Power iteration with two-sided bounds for the quantum dimer model on a graph of ten sites and 18 bonds

The bonds ⟨ij⟩ are 1–2, 1–3, 2–3, 2–4, 3–4, 3–5, 3–6, 4–6, 4–7, 4–8, 5–6, 5–9, 6–8, 6–9, 6–10, 7–8, 8–10, 9–10. The states are the coverings of all sites by disjoint bonds. Each way of re-pairing two dimers has amplitude −t, and adds v to the energy of the covering that allows it. Enclose the lowest eigenvalue E₀ for
  (a) t = 3; v = 2
  (b) t = 1; v = −1
  (c) t = 1; v = 0

Bounds are rounded outwards (lower ones down, upper ones up). Percentages come from the rounded numbers as printed.

(a) No off-diagonal element is positive, so by Perron–Frobenius some ground state is nonnegative and has every symmetry. The amplitudes are ψ₁ on [1–2 3–4 5–6 7–8 9–10], ψ₂ on [1–2 3–4 5–9 6–10 7–8], ψ₃ on [1–2 3–5 4–6 7–8 9–10], ψ₄ on [1–2 3–5 4–7 6–8 9–10], ψ₅ on [1–2 3–5 4–7 6–9 8–10], ψ₆ on [1–2 3–6 4–7 5–9 8–10], ψ₇ on [1–3 2–4 5–6 7–8 9–10], ψ₈ on [1–3 2–4 5–9 6–10 7–8]. On the amplitudes, H acts as
  (Hψ)₁ = 6ψ₁ − 3ψ₂ − 3ψ₃ − 3ψ₇
  (Hψ)₂ = −3ψ₁ + 4ψ₂ − 3ψ₈
  (Hψ)₃ = −3ψ₁ + 4ψ₃ − 3ψ₄
  (Hψ)₄ = −3ψ₃ + 4ψ₄ − 3ψ₅
  (Hψ)₅ = −3ψ₄ + 4ψ₅ − 3ψ₆
  (Hψ)₆ = −3ψ₅ + 2ψ₆
  (Hψ)₇ = −3ψ₁ + 4ψ₇ − 3ψ₈
  (Hψ)₈ = −3ψ₂ − 3ψ₇ + 4ψ₈

For any positive ψ, E₀ lies between the least and the greatest ratio Hψ/ψ (Collatz–Wielandt), taken entry by entry. A well-chosen constant minus H amplifies the ground state. Apply 8 − H repeatedly, removing common factors. Each row gives valid bounds, rounded outwards, with the first entry that sets each, and the best are kept:
ψ | Hψ | least ratio | greatest ratio
(1, 1, 1, 1, 1, 1, 1, 1) | (−3, −2, −2, −2, −2, −1, −2, −2) | −3.0000 (ψ₁) | −1.0000 (ψ₆)
(11, 10, 10, 10, 10, 9, 10, 10) | (−24, −23, −23, −20, −17, −12, −23, −20) | −2.3000 (ψ₂) | −1.3333 (ψ₆)
(112, 103, 103, 100, 97, 84, 103, 100) | (−255, −224, −224, −200, −164, −123, −224, −218) | −2.2768 (ψ₁) | −1.4642 (ψ₆)
The last ψ has ⟨H⟩ = (−28560 − 23072 − 23072 − 20000 − 15908 − 10332 − 23072 − 21800)/(12544 + 10609 + 10609 + 10000 + 9409 + 7056 + 10609 + 10000) = −5922/2887 ≤ −2.0512.

Hence −2.2768 ≤ E₀ ≤ −2.0512, a gap of 5.6% of the trial energy's depth below the best unsymmetrized configuration (at 2). Numerically (uncertified) E₀ ≈ −2.1058, so the lower bound has 76% of the slack.

(b) Now
  (Hψ)₁ = −3ψ₁ − ψ₂ − ψ₃ − ψ₇
  (Hψ)₂ = −ψ₁ − 2ψ₂ − ψ₈
  (Hψ)₃ = −ψ₁ − 2ψ₃ − ψ₄
  (Hψ)₄ = −ψ₃ − 2ψ₄ − ψ₅
  (Hψ)₅ = −ψ₄ − 2ψ₅ − ψ₆
  (Hψ)₆ = −ψ₅ − ψ₆
  (Hψ)₇ = −ψ₁ − 2ψ₇ − ψ₈
  (Hψ)₈ = −ψ₂ − ψ₇ − 2ψ₈

Apply −1 − H repeatedly:
ψ | Hψ | least ratio | greatest ratio
(1, 1, 1, 1, 1, 1, 1, 1) | (−6, −4, −4, −4, −4, −2, −4, −4) | −6.0000 (ψ₁) | −2.0000 (ψ₆)
(5, 3, 3, 3, 3, 1, 3, 3) | (−24, −14, −14, −12, −10, −4, −14, −12) | −4.8000 (ψ₁) | −3.3333 (ψ₅)
(19, 11, 11, 9, 7, 3, 11, 9) | (−90, −50, −50, −36, −26, −10, −50, −40) | −4.7369 (ψ₁) | −3.3333 (ψ₆)
(71, 39, 39, 27, 19, 7, 39, 31) | (−330, −180, −176, −112, −72, −26, −180, −140) | −4.6479 (ψ₁) | −3.7142 (ψ₆)
(259, 141, 137, 85, 53, 19, 141, 109) | (−1196, −650, −618, −360, −210, −72, −650, −500) | −4.6178 (ψ₁) | −3.7894 (ψ₆)
The last ψ has ⟨H⟩ = −675328/147888 ≤ −4.5664.

Hence −4.6178 ≤ E₀ ≤ −4.5664, a gap of 3.3% of the trial energy's depth below the best unsymmetrized configuration (at −3). Numerically E₀ ≈ −4.5806, so the lower bound has 72% of the slack.

(c) Now
  (Hψ)₁ = −ψ₂ − ψ₃ − ψ₇
  (Hψ)₂ = −ψ₁ − ψ₈
  (Hψ)₃ = −ψ₁ − ψ₄
  (Hψ)₄ = −ψ₃ − ψ₅
  (Hψ)₅ = −ψ₄ − ψ₆
  (Hψ)₆ = −ψ₅
  (Hψ)₇ = −ψ₁ − ψ₈
  (Hψ)₈ = −ψ₂ − ψ₇

Apply 1 − H repeatedly:
ψ | Hψ | least ratio | greatest ratio
(1, 1, 1, 1, 1, 1, 1, 1) | (−3, −2, −2, −2, −2, −1, −2, −2) | −3.0000 (ψ₁) | −1.0000 (ψ₆)
(4, 3, 3, 3, 3, 2, 3, 3) | (−9, −7, −7, −6, −5, −3, −7, −6) | −2.3334 (ψ₂) | −1.5000 (ψ₆)
(13, 10, 10, 9, 8, 5, 10, 9) | (−30, −22, −22, −18, −14, −8, −22, −20) | −2.3077 (ψ₁) | −1.6000 (ψ₆)
(43, 32, 32, 27, 22, 13, 32, 29) | (−96, −72, −70, −54, −40, −22, −72, −64) | −2.2500 (ψ₂) | −1.6923 (ψ₆)
(139, 104, 102, 81, 62, 35, 104, 93) | (−310, −232, −220, −164, −116, −62, −232, −208) | −2.2366 (ψ₈) | −1.7714 (ψ₆)
The last ψ has ⟨H⟩ = (−43090 − 24128 − 22440 − 13284 − 7192 − 2170 − 24128 − 19344)/(19321 + 10816 + 10404 + 6561 + 3844 + 1225 + 10816 + 8649) ≤ −2.1745.

Hence −2.2366 ≤ E₀ ≤ −2.1745, a gap of 2.9% of the trial energy's depth below the best unsymmetrized configuration (at 0). Numerically E₀ ≈ −2.1940, so the lower bound has 69% of the slack.